Anticommuting sets for a cluster–Ising model on an infinite decorated chain of four sites per cell

Each site has a spin ½ with Pauli matrices X, Y, Z, and a string is a product of these. H is the sum of h over all shifts of the site numbers by multiples of 4. Enclose the ground-state energy per cell, e₀, for
  (a) h = −Z₃X₅Z₇ − Z₂X₆Z₈Z₁₀ − Z₁X₃Z₄Z₅ − Z₄Z₆Z₇X₈Z₁₂ − 2Y₁Y₃ − 2Y₂Y₄ − 2Y₂Y₆ − 2Y₃Y₄ − 2Y₃Y₅ − 2Y₄Y₈
  (b) h = −Z₃X₅Z₇ − Z₂X₆Z₈Z₁₀ − Z₁X₃Z₄Z₅ − Z₄Z₆Z₇X₈Z₁₂ − Y₁Y₃ − Y₂Y₄ − Y₂Y₆ − Y₃Y₄ − Y₃Y₅ − Y₄Y₈
  (c) h = −Z₃X₅Z₇ − Z₂X₆Z₈Z₁₀ − Z₁X₃Z₄Z₅ − Z₄Z₆Z₇X₈Z₁₂ − 3Y₁Y₃ − 3Y₂Y₄ − 3Y₂Y₆ − 3Y₃Y₄ − 3Y₃Y₅ − 3Y₄Y₈

Bounds are rounded outwards (lower ones down, upper ones up). Percentages come from the rounded numbers as printed.

(a) Giving each term its own lowest eigenvalue, e₀ ≥ −16. After averaging the state over shifts, a string and its shifts have the same mean. These terms anticommute:
  Z₃X₅Z₇ with Y₁Y₃, Y₃Y₄, Y₇Y₈, Y₇Y₉
  Z₂X₆Z₈Z₁₀ with Y₂Y₄, Y₄Y₈, Y₇Y₈, Y₈Y₁₂, Y₁₀Y₁₂, Y₁₀Y₁₄
  Z₁X₃Z₄Z₅ with Y₂Y₄, Y₄Y₈, Y₅Y₇
  Z₄Z₆Z₇X₈Z₁₂ with Y₂Y₄, Y₂Y₆, Y₃Y₄, Y₅Y₇, Y₆Y₁₀, Y₇Y₉, Y₁₀Y₁₂, Y₁₁Y₁₂, Y₁₂Y₁₆
  Y₂Y₆ with Z₆X₁₀Z₁₂Z₁₄
  Y₃Y₅ with Z₅X₇Z₈Z₉
  Y₄Y₈ with Z₅X₇Z₈Z₉, Z₈Z₁₀Z₁₁X₁₂Z₁₆
A sum Σ aP of mutually anticommuting strings squares to Σ a², so it is at least −√(Σ a²). Splitting the terms into such groups,
  −2Y₃Y₄ − Z₄Z₆Z₇X₈Z₁₂ ≥ −√(4 + 1) = −√5
  −Z₁X₃Z₄Z₅ − 2Y₄Y₈ ≥ −√(1 + 4) = −√5
  −2Y₂Y₆ − Z₆X₁₀Z₁₂Z₁₄ ≥ −√(4 + 1) = −√5
  −Z₃X₅Z₇ − 2Y₇Y₉ ≥ −√(1 + 4) = −√5
  −2Y₁Y₃ − 2Y₂Y₄ ≥ −4 (term by term)
and e₀ ≥ −4 − 4√5 ≥ −12.9443.

Putting a = ⟨P⟩ gives Σ⟨P⟩² ≤ 1 on any such set. These inequalities can be added with weights, even where the sets overlap. The weighted sets
  2 × {Z₁X₃Z₄Z₅, Y₂Y₄}
  2 × {Z₃X₅Z₇, Y₁Y₃}
  1 × {Z₃X₅Z₇, Y₃Y₄}
  1 × {Y₃Y₅, Z₅X₇Z₈Z₉}
  2 × {Z₂X₆Z₈Z₁₀, Y₄Y₈}
  1 × {Z₂X₆Z₈Z₁₀, Y₇Y₈}
  2 × {Z₄Z₆Z₇X₈Z₁₂, Y₂Y₆}
  1 × {Z₄Z₆Z₇X₈Z₁₂, Y₇Y₉}
add up to 3⟨Z₃X₅Z₇⟩² + 3⟨Z₂X₆Z₈Z₁₀⟩² + 3⟨Z₁X₃Z₄Z₅⟩² + 3⟨Z₄Z₆Z₇X₈Z₁₂⟩² + 2⟨Y₁Y₃⟩² + 2⟨Y₂Y₄⟩² + 2⟨Y₂Y₆⟩² + 2⟨Y₃Y₄⟩² + 2⟨Y₃Y₅⟩² + 2⟨Y₄Y₈⟩² ≤ 12. By Cauchy–Schwarz, with each squared coupling divided by its coefficient in that sum,
  ⟨h⟩² ≤ 12·(1/3 + 1/3 + 1/3 + 1/3 + 4/2 + 4/2 + 4/2 + 4/2 + 4/2 + 4/2) = 160,
so e₀ ≥ −4√10 ≥ −12.6492.

For an upper bound, take these blocks side by side (unnormalized, with Z = 1 on ↑), repeated every four sites:
  |↑⟩ + i|↓⟩ on site 1, with ⟨X₁⟩ = ⟨Z₁⟩ = 0, ⟨Y₁⟩ = 1
  |↑⟩ + i|↓⟩ on site 2, with ⟨X₂⟩ = ⟨Z₂⟩ = 0, ⟨Y₂⟩ = 1
  |↑⟩ + i|↓⟩ on site 3, with ⟨X₃⟩ = ⟨Z₃⟩ = 0, ⟨Y₃⟩ = 1
  |↑⟩ + i|↓⟩ on site 4, with ⟨X₄⟩ = ⟨Z₄⟩ = 0, ⟨Y₄⟩ = 1
A term's mean is the product of its parts' means in the blocks. This gives ⟨h⟩ = −2 − 2 − 2 − 2 − 2 − 2 = −12.

Hence −12.6492 ≤ e₀ ≤ −12, a gap of 5.4% of the trial energy's depth below the spectrum's mean (at 0). A ring of 12 sites gives −12.195 (uncertified).

(b) Term by term, e₀ ≥ −10. Grouping the terms,
  −Y₃Y₄ − Z₄Z₆Z₇X₈Z₁₂ ≥ −√(1 + 1) = −√2
  −Z₁X₃Z₄Z₅ − Y₄Y₈ ≥ −√(1 + 1) = −√2
  −Y₂Y₆ − Z₆X₁₀Z₁₂Z₁₄ ≥ −√(1 + 1) = −√2
  −Z₃X₅Z₇ − Y₇Y₉ ≥ −√(1 + 1) = −√2
  −Y₁Y₃ − Y₂Y₄ ≥ −2 (term by term)
and e₀ ≥ −2 − 4√2 ≥ −7.6569.

The weighted sets
  2 × {Z₁X₃Z₄Z₅, Y₂Y₄}
  2 × {Z₃X₅Z₇, Y₁Y₃}
  1 × {Z₃X₅Z₇, Y₃Y₄}
  1 × {Y₃Y₅, Z₅X₇Z₈Z₉}
  2 × {Z₂X₆Z₈Z₁₀, Y₄Y₈}
  1 × {Z₂X₆Z₈Z₁₀, Y₇Y₈}
  2 × {Z₄Z₆Z₇X₈Z₁₂, Y₂Y₆}
  1 × {Z₄Z₆Z₇X₈Z₁₂, Y₇Y₉}
add up to 3⟨Z₃X₅Z₇⟩² + 3⟨Z₂X₆Z₈Z₁₀⟩² + 3⟨Z₁X₃Z₄Z₅⟩² + 3⟨Z₄Z₆Z₇X₈Z₁₂⟩² + 2⟨Y₁Y₃⟩² + 2⟨Y₂Y₄⟩² + 2⟨Y₂Y₆⟩² + 2⟨Y₃Y₄⟩² + 2⟨Y₃Y₅⟩² + 2⟨Y₄Y₈⟩² ≤ 12. By Cauchy–Schwarz,
  ⟨h⟩² ≤ 12·(1/3 + 1/3 + 1/3 + 1/3 + 1/2 + 1/2 + 1/2 + 1/2 + 1/2 + 1/2) = 52,
so e₀ ≥ −2√13 ≥ −7.2112.

For an upper bound, take these blocks side by side, repeated every four sites:
  |↑↑⟩ + i|↑↓⟩ + i|↓↑⟩ − |↓↓⟩ on sites 1 and 3, with ⟨Y₁⟩ = ⟨Y₃⟩ = ⟨Y₁Y₃⟩ = 1, ⟨Z₁⟩ = ⟨Z₃⟩ = ⟨X₁Z₃⟩ = ⟨Z₁X₃⟩ = 0
  |↑↑⟩ + i|↑↓⟩ + i|↓↑⟩ − |↓↓⟩ on sites 2 and 4, with ⟨Y₂⟩ = ⟨Y₄⟩ = ⟨Y₂Y₄⟩ = 1, ⟨Z₂⟩ = ⟨Z₄⟩ = ⟨X₂Z₄⟩ = ⟨Z₂X₄⟩ = 0
This gives ⟨h⟩ = −1 − 1 − 1 − 1 − 1 − 1 = −6.

Hence −7.2112 ≤ e₀ ≤ −6, a gap of 20% of the trial energy's depth below the spectrum's mean (at 0). A ring of 12 sites gives −6.408.

(c) Term by term, e₀ ≥ −22. Grouping the terms,
  −3Y₂Y₄ − Z₁X₃Z₄Z₅ ≥ −√(9 + 1) = −√10
  −3Y₃Y₄ − Z₃X₅Z₇ ≥ −√(9 + 1) = −√10
  −3Y₄Y₈ − Z₂X₆Z₈Z₁₀ ≥ −√(9 + 1) = −√10
  −3Y₇Y₉ − Z₄Z₆Z₇X₈Z₁₂ ≥ −√(9 + 1) = −√10
  −3Y₁Y₃ − 3Y₂Y₆ ≥ −6 (term by term)
and e₀ ≥ −6 − 4√10 ≥ −18.6492.

The weighted sets
  2 × {Z₁X₃Z₄Z₅, Y₂Y₄}
  2 × {Z₃X₅Z₇, Y₁Y₃}
  1 × {Z₃X₅Z₇, Y₃Y₄}
  1 × {Y₃Y₅, Z₅X₇Z₈Z₉}
  2 × {Z₂X₆Z₈Z₁₀, Y₄Y₈}
  1 × {Z₂X₆Z₈Z₁₀, Y₇Y₈}
  2 × {Z₄Z₆Z₇X₈Z₁₂, Y₂Y₆}
  1 × {Z₄Z₆Z₇X₈Z₁₂, Y₇Y₉}
add up to 3⟨Z₃X₅Z₇⟩² + 3⟨Z₂X₆Z₈Z₁₀⟩² + 3⟨Z₁X₃Z₄Z₅⟩² + 3⟨Z₄Z₆Z₇X₈Z₁₂⟩² + 2⟨Y₁Y₃⟩² + 2⟨Y₂Y₄⟩² + 2⟨Y₂Y₆⟩² + 2⟨Y₃Y₄⟩² + 2⟨Y₃Y₅⟩² + 2⟨Y₄Y₈⟩² ≤ 12. By Cauchy–Schwarz,
  ⟨h⟩² ≤ 12·(1/3 + 1/3 + 1/3 + 1/3 + 9/2 + 9/2 + 9/2 + 9/2 + 9/2 + 9/2) = 340,
so e₀ ≥ −2√85 ≥ −18.4391.

For an upper bound, take these blocks side by side, repeated every four sites:
  |↑⟩ + i|↓⟩ on site 1, with ⟨X₁⟩ = ⟨Z₁⟩ = 0, ⟨Y₁⟩ = 1
  |↑⟩ + i|↓⟩ on site 2, with ⟨X₂⟩ = ⟨Z₂⟩ = 0, ⟨Y₂⟩ = 1
  |↑⟩ + i|↓⟩ on site 3, with ⟨X₃⟩ = ⟨Z₃⟩ = 0, ⟨Y₃⟩ = 1
  |↑⟩ + i|↓⟩ on site 4, with ⟨X₄⟩ = ⟨Z₄⟩ = 0, ⟨Y₄⟩ = 1
This gives ⟨h⟩ = −3 − 3 − 3 − 3 − 3 − 3 = −18.

Hence −18.4391 ≤ e₀ ≤ −18, a gap of 2.4% of the trial energy's depth below the spectrum's mean (at 0). A ring of 12 sites gives −18.130.